Local energies for the five-state quantum Potts model on a square

The bonds ⟨ij⟩ are 1–2, 1–4, 2–3, 3–4. Each site has one of five colours. A bond with equal colours has energy J, and each change of one site's colour has amplitude −h. Enclose the lowest eigenvalue E₀ for
  (a) J = −2; h = 3
  (b) J = 6; h = 1

Bounds are rounded outwards (lower ones down, upper ones up). Percentages come from the rounded numbers as printed.

(a) No off-diagonal element is positive, so by Perron–Frobenius some ground state is nonnegative and has every symmetry. Up to the site permutations (1 2 3 4) and (1 3), and renaming the colours, the amplitudes (with their weights) are ψ₁ on AAAA (5), ψ₂ on AAAB (80), ψ₃ on AABB (40), ψ₄ on AABC (240), ψ₅ on ABAB (20), ψ₆ on ABAC (120), ψ₇ on ABCD (120). The weight w counts the configurations that share an amplitude. H is symmetric for the squared norm Σ wψ², and ⟨H⟩ = Σ wψ(Hψ)/Σ wψ². On the amplitudes, H acts as
  (Hψ)₁ = −8ψ₁ − 48ψ₂
  (Hψ)₂ = −3ψ₁ − 13ψ₂ − 6ψ₃ − 18ψ₄ − 3ψ₅ − 9ψ₆
  (Hψ)₃ = −12ψ₂ − 4ψ₃ − 36ψ₄
  (Hψ)₄ = −6ψ₂ − 6ψ₃ − 20ψ₄ − 6ψ₆ − 12ψ₇
  (Hψ)₅ = −12ψ₂ − 36ψ₆
  (Hψ)₆ = −6ψ₂ − 12ψ₄ − 6ψ₅ − 12ψ₆ − 12ψ₇
  (Hψ)₇ = −24ψ₄ − 12ψ₆ − 12ψ₇
The row sums are −56, −52, −52, −50, −48, −48, −48, so E₀ ≥ −56 (Gershgorin).

For any positive ψ, the lowest level is a weighted average of the entry-by-entry ratios Hψ/ψ, as the overlap of ψ with that nonnegative ground state shows. So the least ratio is a lower bound (Barta), while ⟨H⟩ is an upper bound. ψ = (6, 5, 5, 5, 5, 5, 5) gives Hψ = (−288, −263, −260, −250, −240, −240, −240), with ratios −48, −52.6, −52, −50, −48, −48, −48. The least gives E₀ ≥ −263/5 = −52.6, and ⟨H⟩ = (−8640 − 105200 − 52000 − 300000 − 24000 − 144000 − 144000)/(180 + 2000 + 1000 + 6000 + 500 + 3000 + 3000) = −1389/28 ≤ −49.6071.

ψ = (18, 15, 15, 14, 13, 13, 13) gives Hψ = (−864, −747, −744, −694, −648, −648, −648), with ratios of about −48, −49.8, −49.6, −49.57, −49.85, −49.85, −49.85. The least gives E₀ ≥ −648/13 ≥ −49.8462, and ⟨H⟩ = (−77760 − 896400 − 446400 − 2331840 − 168480 − 1010880 − 1010880)/(1620 + 18000 + 9000 + 47040 + 3380 + 20280 + 20280) ≤ −49.6876.

ψ = (90, 78, 78, 73, 68, 68, 68) gives Hψ = (−4464, −3882, −3876, −3620, −3384, −3384, −3384), with ratios of about −49.6, −49.77, −49.69, −49.59, −49.76, −49.76, −49.76. The least gives E₀ ≥ −647/13 ≥ −49.7693, and ⟨H⟩ = (−2008800 − 24223680 − 12093120 − 63422400 − 4602240 − 27613440 − 27613440)/(40500 + 486720 + 243360 + 1278960 + 92480 + 554880 + 554880) ≤ −49.6888.

Hence −49.7693 ≤ E₀ ≤ −49.6888, a gap of 0.19% of the trial energy's depth below the best unsymmetrized configuration (at −8). Numerically (uncertified) E₀ ≈ −49.6890, so the lower bound has over 99% of the slack.

(b) Now
  (Hψ)₁ = 24ψ₁ − 16ψ₂
  (Hψ)₂ = −ψ₁ + 9ψ₂ − 2ψ₃ − 6ψ₄ − ψ₅ − 3ψ₆
  (Hψ)₃ = −4ψ₂ + 12ψ₃ − 12ψ₄
  (Hψ)₄ = −2ψ₂ − 2ψ₃ − 2ψ₆ − 4ψ₇
  (Hψ)₅ = −4ψ₂ − 12ψ₆
  (Hψ)₆ = −2ψ₂ − 4ψ₄ − 2ψ₅ − 4ψ₆ − 4ψ₇
  (Hψ)₇ = −8ψ₄ − 4ψ₆ − 4ψ₇
The row sums are 8, −4, −4, −10, −16, −16, −16, so E₀ ≥ −16.

ψ = (1, 2, 2, 3, 5, 5, 5) gives Hψ = (−8, −25, −20, −38, −68, −66, −64), with ratios of about −8, −12.5, −10, −12.67, −13.6, −13.2, −12.8. The least gives E₀ ≥ −68/5 = −13.6, and ⟨H⟩ = (−40 − 4000 − 1600 − 27360 − 6800 − 39600 − 38400)/(5 + 320 + 160 + 2160 + 500 + 3000 + 3000) = −760/59 ≤ −12.8813.

ψ = (4, 7, 6, 10, 19, 18, 17) gives Hψ = (−16, −86, −76, −130, −244, −232, −220), with ratios of about −4, −12.29, −12.67, −13, −12.84, −12.89, −12.94. The least gives E₀ ≥ −13, and ⟨H⟩ = (−320 − 48160 − 18240 − 312000 − 92720 − 501120 − 448800)/(80 + 3920 + 1440 + 24000 + 7220 + 38880 + 34680) ≤ −12.8956.

ψ = (14, 31, 28, 46, 86, 82, 78) gives Hψ = (−160, −399, −340, −594, −1108, −1058, −1008), with ratios of about −11.43, −12.87, −12.14, −12.91, −12.88, −12.90, −12.92. The least gives E₀ ≥ −168/13 ≥ −12.9231, and ⟨H⟩ = (−11200 − 989520 − 380800 − 6557760 − 1905760 − 10410720 − 9434880)/(980 + 76880 + 31360 + 507840 + 147920 + 806880 + 730080) ≤ −12.8980.

Hence −12.9231 ≤ E₀ ≤ −12.8980, a gap of 0.19% of the trial energy's depth below the best unsymmetrized configuration (at 0). Numerically E₀ ≈ −12.8985, so the lower bound has 98% of the slack.